A stack of six layers of electrons

Fermions with the Coulomb interaction fill parallel planes, each with density 1/(πr_s²) and a neutralizing background in that plane, with no tunnelling. In Hartree units, we bound the ground-state energy per particle, ε, for d = 1, 2 and 4.

Layer | Height z | Charge | r_s | Flavours | Principal masses
1 | 0 | −1 | 4 | 1 | 1
2 | d | −1 | 2 | 6 | 0.5
3 | 3d | −1 | 1.5 | 1 | 1, 4
4 | 4d | −1 | 2 | 2 | 1
5 | 5d | −1 | 2 | 2 | 1, 2
6 | 7d | −1 | 2 | 6 | 5

Bounds on ε are rounded outwards (lower ones down, upper ones up). Gaps and the trial's gain come from the printed numbers.

A layer with ν flavours has kinetic energy at least t = 1/(ν m r_s²), and its Fermi sea has the exchange energy −8/(3π√ν r_s), with m the masses' geometric mean and exchange reduced by the ellipse. From above, each layer is independently a sea, a polarized sea or a crystal (a polarized determinant of Gaussians on a triangular lattice). Let x be its share of the particles.

Layer | Share x | t | Exchange | Best state | Kinetic | Potential
1 | 9/217 | 0.0625 | −0.212 | crystal | 0.0787 | −0.2292
2 | 36/217 | 0.0833 | −0.173 | sea | 0.0833 | −0.1733
3 | 64/217 | 0.2222 | −0.549 | sea | 0.2222 | −0.5493
4 | 36/217 | 0.1250 | −0.300 | sea | 0.1250 | −0.3001
5 | 36/217 | 0.0884 | −0.298 | polarized | 0.1768 | −0.4212
6 | 36/217 | 0.00833 | −0.173 | crystal | 0.0866 | −0.4871
So Σxt = 0.1187 and ε ≤ −0.253.

From below (Onsager, Lieb–Narnhofer), smear each charge of layer i, and its background, over a ball of radius Rᵢ, and let zᵢⱼ be the layers' distances. By Newton's theorem that can only lower repulsion. The smeared energy is positive, once the self-energies 3x/(5R) are added. A sheet's potential is −2πn|z|, so unsmearing the backgrounds costs xᵢ⟨|zᵢⱼ + h − h′| − zᵢⱼ⟩/r_s,j² for each ordered pair of layers, h and h′ being heights in their balls. Within a layer that's 18xR/(35r_s²). For hollow shells 3/5 and 18/35 become 1/2 and 2/3.

d = 1 | 1 | 2 | 3 | 4 | 5 | 6
R | 2.11 | 1.83 | 1.37 | 1.37 | 1.56 | 1.97
R/r_s | 0.53 | 0.92 | 0.91 | 0.69 | 0.78 | 0.99
self-energy | 0.0118 | 0.0544 | 0.1292 | 0.0727 | 0.0638 | 0.0505
own background | 0.0028 | 0.0390 | 0.0924 | 0.0292 | 0.0333 | 0.0420
The overlap 3–4 (1.37 + 1.37 > 1) costs 0.0154, 4–5 (1.37 + 1.56 > 1) costs 0.0110, 1–2 (2.11 + 1.83 > 1) costs 0.0063, 5–6 (1.56 + 1.97 > 2) costs 0.0020 and 2–3 (1.83 + 1.37 > 2) costs 0.0017. The remaining overlaps 1–3, 2–4, 3–5 and 4–6 together cost 0.0007. So ε ≥ 0.1187 − 0.3824 − 0.2387 − 0.0371, which certifies −0.540.

d = 2 | 1 | 2 | 3 | 4 | 5 | 6
R | 2.6 | 2.07 | 1.56 | 1.77 | 1.95 | 2.16
R/r_s | 0.65 | 1.0 | 1.0 | 0.89 | 0.98 | 1.1
self-energy | 0.0096 | 0.0481 | 0.1134 | 0.0562 | 0.0510 | 0.0461
own background | 0.0035 | 0.0442 | 0.1052 | 0.0378 | 0.0416 | 0.0461
The overlap 4–5 (1.77 + 1.95 > 2) costs 0.0028, 1–2 (2.6 + 2.07 > 2) costs 0.0024 and 3–4 (1.56 + 1.77 > 2) costs 0.0023. The remaining overlap 5–6 costs less than 0.0001. So ε ≥ 0.1187 − 0.3244 − 0.2784 − 0.0076, which certifies −0.492.

d = 4 | 1 | 2 | 3 | 4 | 5 | 6
R | 3.74 | 2.14 | 1.62 | 2.16 | 2.16 | 2.16
R/r_s | 0.94 | 1.1 | 1.1 | 1.1 | 1.1 | 1.1
self-energy | 0.0067 | 0.0465 | 0.1092 | 0.0461 | 0.0461 | 0.0461
own background | 0.0050 | 0.0456 | 0.1092 | 0.0461 | 0.0461 | 0.0461
The overlap 1–2 (3.74 + 2.14 > 4) costs 0.0002. The remaining overlap 4–5 costs less than 0.0001. So ε ≥ 0.1187 − 0.3007 − 0.2981 − 0.0003, which certifies −0.481.

ε ≥ | d = 1 | d = 2 | d = 4
equal shells | −0.579 (R = 1.23) | −0.523 (R = 1.45) | −0.514 (R = 1.58)
unequal shells | −0.568 | −0.516 | −0.504
unequal balls | −0.540 | −0.492 | −0.481
best gap/0.372, the trial's gain over Σxt | 77% | 64% | 61%